Lower bounds from smaller clusters, for a negative biexciton with hole masses 3 and 1.5 and electron masses 10, 10 and 1 in a plane

Five point charges move in a continuous plane, with H = Σ pᵢ²/2mᵢ + Σᵢ<ⱼ qᵢqⱼ/rᵢⱼ and ħ = 1. Particles 1 to 5 have charges −1, −1, +1, +1, −1 and masses 10, 10, 3, 1.5, 1. E is the bottom of the spectrum, at zero total momentum, with identical particles symmetric in space. Labels such as 13 name groups of particles. Bound E by splitting H.

Bounds are rounded outwards (lower ones down, upper ones up). Gaps, and percentages of them, come from the printed numbers.

If H is split into pieces, E is at least the sum of their ground energies. An attraction −g/r with kinetic energy νk²/2, where the momentum k is conjugate to the separation, has the ground energy −2g²/ν. An isolated pair has ν = 1/mᵢ + 1/mⱼ:
attracting pairs | g | ν | energy alone
13, 23 | 1 | 13/30 | −60/13
14, 24 | 1 | 23/30 | −60/23
35 | 1 | 4/3 | −1.5
45 | 1 | 5/3 | −1.2

Drop the repulsions (12, 15, 25, 34) and divide each particle's kinetic energy equally among its attractions. Rounded down, the pairs get ν₁₃ = ν₂₃ = 0.1611; ν₁₄ = ν₂₄ = 0.2722; ν₃₅ = 11/18; ν₄₅ = 13/18, so E ≥ −2[2 × 1/0.1611 + 2 × 1/0.2722 + 1/(11/18) + 1/(13/18)] ≥ −45.567. Better, particle 1 gives all to 13; 2 gives all to 23; 3 gives 0.5 to 13 and 0.5 to 23; 4 gives 0.5 to 14 and 0.5 to 24; 5 gives 0.5 to 35 and 0.5 to 45. Then ν₁₃ = ν₂₃ = 4/15; ν₁₄ = ν₂₄ = 1/3; ν₃₅ = ν₄₅ = 0.5, and E ≥ −2[2 × 1/(4/15) + 2 × 1/(1/3) + 2 × 1/0.5] = −35.000.

At zero total momentum p₁ can be eliminated, and any combination Σcₙpₙ with cⱼ − cᵢ = 1 (and c₁ = 0) is conjugate to the separation of i and j. A semidefinite program picks
k₁₃ = 0.474p₂ + p₃ + 0.303p₄ + 0.444p₅, ν₁₃ = 0.319
k₁₄ = 0.253p₂ + 0.161p₃ + p₄ + 0.31p₅, ν₁₄ = 0.438
k₂₃ = −0.474p₂ + 0.526p₃ − 0.171p₄ − 0.03p₅, ν₂₃ = 0.319
k₂₄ = −0.253p₂ − 0.091p₃ + 0.747p₄ + 0.057p₅, ν₂₄ = 0.438
k₃₅ = −0.114p₃ + 0.057p₄ + 0.886p₅, ν₃₅ = 0.706
k₄₅ = 0.026p₃ − 0.236p₄ + 0.764p₅, ν₄₅ = 0.749
To three decimals, Σνk² is 0.199p₂² + 0.432p₃² + 0.765p₄² + 1.098p₅² + 0.199p₂·p₃ + 0.199p₂·p₄ + 0.199p₂·p₅ + 0.199p₃·p₄ + 0.2p₃·p₅ + 0.199p₄·p₅, and twice the kinetic energy is 0.2p₂² + 0.433p₃² + 0.767p₄² + 1.1p₅² + 0.2p₂·p₃ + 0.2p₂·p₄ + 0.2p₂·p₅ + 0.2p₃·p₄ + 0.2p₃·p₅ + 0.2p₄·p₅. Unrounded, the latter minus the former is positive semidefinite. So E ≥ −2[2 × 1/0.319 + 2 × 1/0.438 + 1/0.706 + 1/0.749] ≥ −27.175.

A triple can also keep part of a repulsion. Each takes a positive part of the kinetic form, which fixes its three ν (rounded here, with their shares of the isolated values; the rest of each is spent in triples that lack that pair). Its energy is at least inf (hφ)/φ for its Hamiltonian h and any φ > 0 (Barta). Here log φ is a polynomial of 255 terms in compactified distances, and Bernstein expansions verify the infimum. With optimized shares:
134 (and likewise 234): potential −0.32/r₁₃ − 0.43/r₁₄ + 0.5/r₃₄, with ν₁₃ = 0.1197 (28%), ν₁₄ = 0.2146 (28%), ν₃₄ = 0.0585 (5.9%). Its pair 14 alone would have −1.723, and the triple is above −1.7518.
123: potential −0.49/r₁₃ − 0.49/r₂₃ + 0.71/r₁₂, with ν₁₃ = 0.2003 (46%), ν₂₃ = 0.2003 (46%), ν₁₂ = 0.0087 (4.4%). Its pair 13 alone would have −2.397, and the triple is above −2.4127.
135 (and likewise 235): potential −0.19/r₁₃ − 0.5/r₃₅ + 0.45/r₁₅, with ν₁₃ = 0.07513 (17%), ν₃₅ = 0.48948 (37%), ν₁₅ = 0.23273 (21%). Its pair 35 alone would have −1.021, and the triple is above −1.0378.
124: potential −0.28/r₁₄ − 0.28/r₂₄ + 0.29/r₁₂, with ν₁₄ = 0.2008 (26%), ν₂₄ = 0.2008 (26%), ν₁₂ = 0.0043 (2.2%). Its pair 14 alone would have −0.7809, and the triple is above −1.0167.
145 (and likewise 245): potential −0.29/r₁₄ − 0.5/r₄₅ + 0.55/r₁₅, with ν₁₄ = 0.1733 (23%), ν₄₅ = 0.5086 (31%), ν₁₅ = 0.1313 (12%). Its pair 45 alone would have −0.9831, and the triple is above −1.0004.
No attraction goes to 345. So E ≥ −2 × 1.7518 − 2.4127 − 2 × 1.0378 − 1.0167 − 2 × 1.0004 ≥ −11.010.

From above, 300 correlated Gaussians give E ≤ −8.147, in ball arithmetic. Relative to that energy:
pieces | E ≥ | gap | seconds
pairs, equal shares | −45.567 | 459% | –
pairs, tuned shares | −35.000 | 330% | –
pairs, mixed momenta | −27.175 | 234% | 0.03
triples | −11.010 | 35% | 220
Thus −11.010 ≤ E ≤ −8.147, from the row for triples. Triples close 85% of the gap that pairs leave.

The rest is uncertified. The triples' own trial energies add up to −10.864, so up to about 5.1% of their gap comes from bounding them, and the rest from the splitting. With the repulsions dropped, the best triples would give about −25.6. In the Gaussian state the repulsion is 3.47 (12), 0.652 (15, 25) and 3.09 (34), or 38% of the pairs' gap of 19.028. Each triple's mean in that state exceeds its bound. The last column is the loss, relative to |E|, of the best splitting without that triple and its copies.
triple | mean | excess, over all copies | loss without it
134 (×2) | −1.2118 | 1.0800 | 28%
123 | −2.0742 | 0.3385 | 34%
135 (×2) | −0.7513 | 0.5730 | 16%
124 | −0.7100 | 0.3067 | 8.5%
145 (×2) | −0.7188 | 0.5632 | 21%

The relaxations' optimal ⟨1/r⟩, beside the Gaussian state's:
pairs | coupling | pairs' optimum | triples' optimum | Gaussians
12 | +1 | dropped | 2.4 | 3.47
13, 23 | −1 | 12.5 | 6.6 | 6.99
14, 24 | −1 | 9.13 | 4.8 | 4.41
15, 25 | +1 | dropped | 0.85 | 0.326
34 | +1 | dropped | 1.5 | 3.09
35 | −1 | 5.67 | 2.4 | 0.341
45 | −1 | 5.34 | 2.1 | 0.360